Diffusion coefficient of a lattice gas whose particles have two internal states

Each site of an infinite chain is empty (0) or holds one particle, in state X or Y. Strings of adjacent sites change at these rates:
X0 ⇌ 0X: 4 both ways
Y0 ⇌ 0Y: 1 both ways
X ⇌ Y: 1 both ways
XX ⇌ YY: 1 both ways
In equilibrium the sites are independent, and 0, X, Y have probabilities 1/3, 1/3, 1/3. Particles are conserved, so there is no gap: if nothing else is conserved, hydrodynamics predicts that a wave of small wave number k relaxes at the rate Dk². Bound the Green–Kubo coefficient D.

Bounds are rounded outwards (lower ones down, upper ones up). Percentages come from the printed bounds, and the one after “at least” is rounded down.

The density is 2/3, and the particle number's variance per site is χ = 2/9. By the Varadhan–Spohn formula, Dχ is the infimum of ΣPc(d + δG)². The sum is over the forward moves, of probability P, rate c and particle displacement d, and δG is the change in any weighted count G of local patterns. G = 0 gives Dχ ≤ (1/9)(4) + (1/9) = 5/9, so D ≤ 5/2.

Upper bounds. Let N count a pattern, with * for any site. Scaling one count optimally removes b²/A, where b = ΣPc·d·δG and A = ΣPc·δG². For G = N(XY) − N(YX), the flux Pc splits by (d, δG), apart from (0, 0), as (0, −1): 8/81, (0, 1): 8/81, (1, −2): 1/81, (1, −1): 4/81, (1, 0): 20/81, (1, 1): 16/81, (1, 2): 4/81. The distinct gains from a pattern of up to 3 sites that contains no 0, alone or less its mirror image:
G | b | A | D ≤
N(XY) | 1/9 | 31/81 | 2.355
N(XXY) | 1/27 | 139/729 | 2.468
N(XY) − N(YX) | 2/9 | 56/81 | 2.179
N(XXY) − N(YXX) | 2/27 | 206/729 | 2.413
Together, N(XY) − N(YX), N(X*Y) − N(Y*X) and N(XYY) − N(YYX) have A = [[504,−144,168], [−144,540,96], [168,96,206]]/729 and b = (2/9, 0, 2/27). The weights −A⁻¹b = (−0.399, −0.128, 0.123) remove b·A⁻¹b, and give D ≤ 2.142.

Lower bounds. Take other reversible rates a, of either sign, on the same moves, such that forward minus backward rates in a window equal h(window less its last site) − h(window less its first). Then ΣPa·δG = 0 for every G, and Cauchy–Schwarz gives Dχ ≥ (ΣPad)²/Σ(Pa²/c).
With each rule padded to 2 sites (an odd extra site goes on the right), take a = 9 for X0→0X, 8 for Y0→0Y, 1 for XX→YX, 1 for XY→YY, −1 for XX→YY, and otherwise 0. Then h = 9[X] + 8[Y], where brackets test a pattern. So Dχ ≥ (17/9)²/(349/36), and D ≥ 578/349.
With each rule padded to 3 sites (an odd extra site goes on the right), take a = 9 for X00→0X0, 9 for X0X→0XX, 9 for X0Y→0XY, 5 for Y00→0Y0, 5 for Y0X→0YX, 5 for Y0Y→0YY, 2 for 0XX→0YX, 2 for 0XY→0YY, −2 for XX0→XY0, −2 for YX0→YY0, and otherwise 0. Then h = 9[X*] − 2[XX] − 2[XY] + 5[Y*] + 2[YX] + 2[YY]. So Dχ ≥ (14/9)²/(607/108), and D ≥ 1.937.

Optimizing over all patterns, or all such rates, within a window:
sites | independent choices of a | D ≥ | D ≤ | seconds
2 | 2 | 1.6562 | 2.179 | <0.01
3 | 4 | 1.937 | 2.138 | 0.01
4 | 15 | 2.072 | 2.1307 | 0.1
5 | 41 | 2.108 | 2.1298 | 1
6 | 128 | 2.1221 | – | 1

So 2.1221 ≤ D ≤ 2.1298, a width of 0.36% of the upper bound. The uncorrelated estimate G = 0 is too high by at least 17%. With the same rates at other densities (a on 5 sites, G on 4):
density | bound from G = 0 | D ≥ | D ≤
2/11 | 2.500 | 2.318 | 2.350
2/5 | 2.500 | 2.194 | 2.229
6/7 | 2.500 | 2.068 | 2.082
18/19 | 2.500 | 2.054 | 2.064